Local energies of the spin-3/2 XXZ bond-alternating chain with single-ion anisotropy

Each cell n ∈ ℤ has spins aₙ and bₙ of length 3/2 (ħ = 1), and

H = Σₙ [aˣₙbˣₙ + aʸₙbʸₙ + 2 aᶻₙbᶻₙ − (bˣₙaˣₙ₊₁ + bʸₙaʸₙ₊₁) − 2 bᶻₙaᶻₙ₊₁ + 0.5 [(aᶻₙ)² + (bᶻₙ)²]].

Bound the ground-state energy per cell, e, by Barta's inequality with Jastrow functions.

Bounds are rounded outwards (lower ones down, upper ones and ⟨H⟩ up), but values after ≈ are rounded to the nearest. Gaps come from the printed bounds.

Turning a₁, b₂, a₃, b₄, … by π about z leaves no positive off-diagonal element. The ground state is then nonnegative, so for any ψ > 0, e is an average of the local energy Hψ/ψ per cell over configurations, and at least its minimum. For spins of length s and z component m, put ψ = φ Π √binomial(2s, s + m). A step from m to m ± 1 then contributes s ∓ m in place of a square root. A pattern lists the sites in the order a₁, b₁, a₂, … and repeats. Single and double arrows are m = ±½ and ±3/2.

For φ = 1 the local energy is 2.25 on ⇑⇑, −1.75 on ⇑↑, −4.75 on ⇑↓, −6.75 on ⇑⇓ and −11.25 on ⇑⇓⇓⇑, and a search of all patterns finds nothing lower than −11.25.

For φ = Πₙ u^((aᶻₙ)² + (bᶻₙ)²), lowering aᶻₙ and raising bᶻₙ multiplies φ by u^(−2aᶻₙ + 2bᶻₙ + 2); lowering bᶻₙ and raising aᶻₙ₊₁, by u^(−2bᶻₙ + 2aᶻₙ₊₁ + 2) (with the values before the move).

pattern | local energy | at u = 4/3
⇑⇑ | 2.25 | 2.2500
⇑↑ | −1.75 | −1.7500
⇑↓ | 1.25 − 6u⁻² | −2.1250
⇑⇓ | 2.25 − 9u⁻⁴ | −0.5977
↑↓ | −3.75 − u⁴ | −6.9105
⇑⇓⇓⇑ | −6.75 − 4.5u⁻⁴ | −8.1738
↑↓↓↑ | −2.75 − 2u² − 0.5u⁴ | −7.8858

Each piece of the local energy depends on at most two consecutive spins, so a configuration is a path through overlapping words, and the lowest is a cycle. The table shows a few, including the lowest from a search of them all, the pattern ⇑⇓⇓⇑, so e ≥ −4185/512 ≈ −8.1738.

For φ = Πₙ u^((aᶻₙ)² + (bᶻₙ)²) v^(2 aᶻₙbᶻₙ) w^(2 bᶻₙaᶻₙ₊₁), lowering aᶻₙ and raising bᶻₙ multiplies φ by u^(−2aᶻₙ + 2bᶻₙ + 2) v^(2aᶻₙ − 2bᶻₙ − 2) w^(−2bᶻₙ₋₁ + 2aᶻₙ₊₁); lowering bᶻₙ and raising aᶻₙ₊₁, by u^(−2bᶻₙ + 2aᶻₙ₊₁ + 2) v^(−2aᶻₙ + 2bᶻₙ₊₁) w^(2bᶻₙ − 2aᶻₙ₊₁ − 2).

pattern | local energy | at u = 7/6, v = 5/6, w = 7/6
⇑⇑ | 2.25 | 2.2500
⇑↑ | 1.25 − 1.5(w² + v²) | −1.8333
⇑↓ | 1.25 − 3(u⁻²v²w⁴ + u⁻²v⁴w²) | −3.0324
⇑⇓ | 2.25 − 4.5(u⁻⁴v⁴w⁶ + u⁻⁴v⁶w⁴) | −2.2108
⇑⇑⇓⇓ | 11.25 − 4.5u⁻⁴v⁻⁶w⁴ | −2.1869
⇑⇓⇓⇑ | −6.75 − 4.5u⁻⁴v⁴w⁻⁶ | −7.21454
↑↓↓↑ | −0.75 − 2(w⁻² + u²w⁻²) − 0.5u⁴v⁻⁴w² | −6.8338
↑↓⇓⇑ | −2.75 − 2.25u⁻⁴v⁴w⁻² − w⁻⁶ − 1.5v² − 0.25u⁴v⁻⁴w⁶ | −7.0403

With words of four spins, the search finds no cycle below the pattern ⇑⇓⇓⇑, so e ≥ −7.2146.

A matrix-product state of bond dimension 32 gives e ≤ −7.0540. Each row below optimizes one factor for every product of z components of its type and of even degree. Distances count places in the order above. The factors printed above were simplified, so a row of the same type can do better. A gap is the distance to −7.0540 as a fraction of that bound's depth below the infinite-temperature energy of 1.25.

products | factors | e ≥ | gap | some lowest patterns | ⟨H⟩ in ψ | time
one site | 2 | −8.092 | 13% | ⇑⇓⇓⇑, ↑↓↓↑ | −2.267 | 0.01 s
pairs, distance ≤ 1 | 4 | −7.170 | 1.4% | ⇑⇑⇓⇓, ⇑⇓⇓⇑, ↑↓↓↑ | −5.396 | 0.02 s
pairs, distance ≤ 2 | 6 | −7.170 | 1.4% | ⇑⇑⇓⇓, ⇑⇓⇓⇑, ↑↓↓↑ | −5.568 | 0.09 s
degree ≤ 4, distance ≤ 1 | 10 | −7.090 | 0.43% | ⇑⇓⇓⇑, ↑↓↓↑, ↑↓⇓⇑ | −5.325 | 0.2 s
degree ≤ 4, distance ≤ 2 | 24 | −7.082 | 0.34% | ⇑↑⇓↓, ⇑↓↓↓, ⇑↓⇓↑ | −5.562 | 3 s

So local energies and that state give −7.082 ≤ e ≤ −7.0540. The lower bound comes from the optimized factors of the row “degree ≤ 4, distance ≤ 2”, by a separate certificate that is not printed. For comparison, locally translation-invariant density matrices on five spins give e ≥ −7.0575 (2 s), a gap of 0.0035, which is 8.0 times narrower than the 0.0280 of local energies. Altogether, with those density matrices, −7.0575 ≤ e ≤ −7.0540.